20 bosons with Coulomb and linear forces in 2D

In the 2D continuum (ħ = 1), 20 bosons have H = Σ pᵢ²/2 + Σ (−1/rᵢⱼ + 2rᵢⱼ), with 190 pairs. Bound the lowest energy E at zero total momentum.

Final and intermediate bounds are rounded outwards (lower ones down, upper ones up), with their coefficients rounded in the safe direction. Gaps come from the printed numbers.

1. Hall and Post's identity. At zero total momentum Σ pᵢ² = Σ (pᵢ − pⱼ)²/20, so H is 1/10 of a sum over pairs of h = −∇² − 10/r + 20r.

2. A Coulomb envelope. Positive powers of r are convex in 1/r, so they lie above their tangents, and −∇² − g/r ≥ −g²/(2ℓ + 1)² at angular momentum ℓ.
Touching at r = 0.05, h ≥ −∇² + 2 − 10.05/r ≥ 2 − 10.05²/1 ≥ −99.1.
So E ≥ 19(−99.1) ≥ −1883.

3. Local energies. If φu > 0 and Q = r(h − ε)(φu)/φ ≥ 0, then h ≥ ε at that angular momentum, by Barta's inequality. The polynomial u is the series solution of Q = 0, cut off and rounded down.
ε = −98.21, φ = exp(−11r): Q = −ru″ − (1 − 22r)u′ + (1 − 22.79r + 20r²)u.
Then u = 1 + r gives Q ≥ 0.21r − 2.79r² + 20r³ ≥ 0, as 2.79² ≤ 4·0.21·20.
Hence E ≥ 19(−98.21) ≥ −1866.

4. A trial state. With all 20 in exp(−r²/2), the relative motion has the oscillator energy 19, half of it kinetic, and Σ⟨1/rᵢⱼ⟩ = 190·√(π/2) ≥ 238.12 and Σ⟨rᵢⱼ⟩ = 190·√(π/2) ≤ 238.13.

5. The upper bound. Stretching that state by t gives ⟨H⟩ ≤ 19/(2t²) − 238.12/t + 476.26t. At t = 0.08, E ≤ −1454.

Result: −1866 ≤ E ≤ −1454. Relative to the trial state's kinetic energy, (19/2)/0.08² ≈ 1480, the gaps are 29.0% (Coulomb envelope) and 27.8% (last polynomial). The pair's numerical solution, which guided each ε, would give −1862 (uncertified).

Second case. 20 bosons have H = Σ pᵢ²/2 + Σ (−1/rᵢⱼ + 5rᵢⱼ), with 190 pairs.

1. Hall and Post's identity. At zero total momentum Σ pᵢ² = Σ (pᵢ − pⱼ)²/20, so H is 1/10 of a sum over pairs of h = −∇² − 10/r + 50r.

2. A Coulomb envelope.
Touching at r = 0.05, h ≥ −∇² + 5 − 10.125/r ≥ 5 − 10.125²/1 ≥ −97.6.
So E ≥ 19(−97.6) ≥ −1855.

3. Local energies.
ε = −97.3, φ = exp(−12r): Q = −ru″ − (1 − 24r)u′ + (2 − 46.7r + 50r²)u.
Then u = 1 + 2r gives Q ≥ 5.3r − 43.4r² + 100r³ ≥ 0, as 43.4² ≤ 4·5.3·100.
ε = −95.5, φ = exp(−13r): Q = −ru″ − (1 − 26r)u′ + (3 − 73.5r + 50r²)u.
Then u = 1 + 3r + 3.37r² gives Q ≥ 0.02r + 14.85r² − 97.70r³ + 168.5r⁴ ≥ 0, as 97.70² ≤ 4·14.85·168.5.
The first polynomial gives E ≥ 19(−97.3) ≥ −1849, and the last E ≥ 19(−95.5) = −3629/2 ≥ −1815.

4. A trial state. As in the last case.

5. The upper bound. Stretching that state by t gives ⟨H⟩ ≤ 19/(2t²) − 238.12/t + 1190.7t. At t = 0.077, E ≤ −1398.

Result: −1815 ≤ E ≤ −1398. Relative to the trial state's kinetic energy, (19/2)/0.077² ≈ 1600, the gaps are 28.6% (Coulomb envelope), 28.2% (first polynomial) and 26.1% (last polynomial). The pair's numerical solution would give −1807 (uncertified).

Third case. 20 bosons have H = Σ pᵢ²/2 + Σ (−1/rᵢⱼ + 12rᵢⱼ), with 190 pairs.

1. Hall and Post's identity. At zero total momentum Σ pᵢ² = Σ (pᵢ − pⱼ)²/20, so H is 1/10 of a sum over pairs of h = −∇² − 10/r + 120r.

2. A Coulomb envelope.
Touching at r = 0.05, h ≥ −∇² + 12 − 10.3/r ≥ 12 − 10.3²/1 ≥ −94.1.
So E ≥ 19(−94.1) ≥ −1788.

3. Local energies.
ε = −92, φ = exp(−12r): Q = −ru″ − (1 − 24r)u′ + (2 − 52r + 120r²)u.
Then u = 1 + 2r gives Q ≥ 16r² + 240r³ ≥ 0.
ε = −88.8, φ = exp(−14r): Q = −ru″ − (1 − 28r)u′ + (4 − 107.2r + 120r²)u.
Then u = 1 + 4r + 5.2r² gives Q ≥ 3.2r² − 77.5r³ + 624r⁴ ≥ 0, as 77.5² ≤ 4·3.2·624.
The first polynomial gives E ≥ 19(−92) = −1748, and the last E ≥ 19(−88.8) ≥ −1688.

4. A trial state. As in the last case.

5. The upper bound. Stretching that state by t gives ⟨H⟩ ≤ 19/(2t²) − 238.12/t + 2857.6t. At t = 0.075, E ≤ −1271.

Result: −1688 ≤ E ≤ −1271. Relative to the trial state's kinetic energy, (19/2)/0.075² ≈ 1690, the gaps are 30.6% (Coulomb envelope), 28.2% (first polynomial) and 24.7% (last polynomial). The pair's numerical solution would give −1681 (uncertified).